Glauber dynamics of the hard-core gas on the kagome lattice

Every site of the kagome lattice (each site has 4 neighbours) has a particle (●) or none (○). A configuration's weight has a factor 0 per bond with both ends occupied and 2/3 per particle. At rate 1 each site is redrawn given the rest. Bound the generator's least nonzero decay rate Δ, for all large periodic systems whose sides are multiples of 6 cells.

All bounds and ranges are rounded outwards (lower limits down, upper ones up). The percentage width comes from the printed bounds.

Dobrushin's bound. A one-site difference between two coupled copies heals at rate 1. It spreads to a neighbour no faster than its influence, the total variation by which it changes that neighbour's law. So Δ ≥ 1 − Σ influence. Throughout, outside neighbours are treated as independent, even if shared or adjacent, which only adds cases. A site's law, as one neighbour (the partner) changes, with one row for each value of its odds:
other neighbours | odds ●:○ without the partner | P(●) if the partner is ●, ○ | influence
●●● | 0:1 | 0, 0 | 0
○○○ | 2:3 | 0, 2/5 | 2/5
Here 1 − (4·2/5) is −3/5, so it fails.

Pairs. Minus the generator is a sum H of projectors hₓ = 1 − (conditional average over site x), which commute unless adjacent, so H² ≥ H + Σ{h,h′} over bonds. Also {h,h′} ≥ −c(h + h′), with c the two sites' maximal correlation given the rest. The largest distinct values:
their odds without each other | joint weights | c²
2:3, 2:3 | [[0,2], [2,3]] | 4²/(2·5·2·5) = 4/25
So the largest c equals the largest influence, and this gains nothing on Dobrushin.

Clusters. A semidefinite program shares the products in H² among the bonds and the connected sets of k sites, so that each set's Σb{h,h′} + Σah is ≥ 0 for every boundary. Then Δ ≥ 1 − Σa, summed over the sets that contain a site.
k | shapes | boundary cases | Δ ≥ (each a constant) | Δ ≥ (each a depends on the neighbours) | unknowns in the latter | seconds
2 | 1 | 2 | fails (≈ −0.60) | fails (≈ −0.60) | 1 | 0.01
3 | 2 | 10 | 0.199 | 0.199 | 7 | 0.02
4 | 2 | 22 | 0.238 | 0.238 | 14 | 0.04
5 | 4 | 69 | 0.315 | 0.315 | 35 | 0.1
Without the positive products of non-neighbours, k = 5 gives 0.199.

Upper bound. Δ ≤ ⟨H²⟩/⟨H⟩ for any test function. Take Σεₓuₓ, with u = 1, 0 on ●, ○ and ε having phases in multiples of π/3 whose differences have mean cosine −1/2 (averaging over the pattern's symmetric images gives every such bond that mean). With dₓ = hₓuₓ, the ratio is 1 + 2Σ_bonds Re(ε*ε′)⟨dd′⟩/Σ_sites |ε|²⟨d²⟩. Each average lies between its extremes over all boundary conditions of a surrounding patch:
patch | ⟨d²⟩ | ⟨dd′⟩ | Δ ≤
7 sites (0.01 s) | 0.065 to 0.205 | 0.0131 to 0.0686 | 0.873
10 sites (0.01 s) | 0.065 to 0.179 | 0.0131 to 0.0611 | 0.854
14 sites (0.02 s) | 0.065 to 0.128 | 0.0131 to 0.0429 | 0.796
20 sites (0.3 s) | 0.086 to 0.121 | 0.0147 to 0.0297 | 0.758
Per cell, the last is 1 + (−6·0.0147)/(3·0.121). So 0.315 ≤ Δ ≤ 0.758, a width of 58% of the upper bound.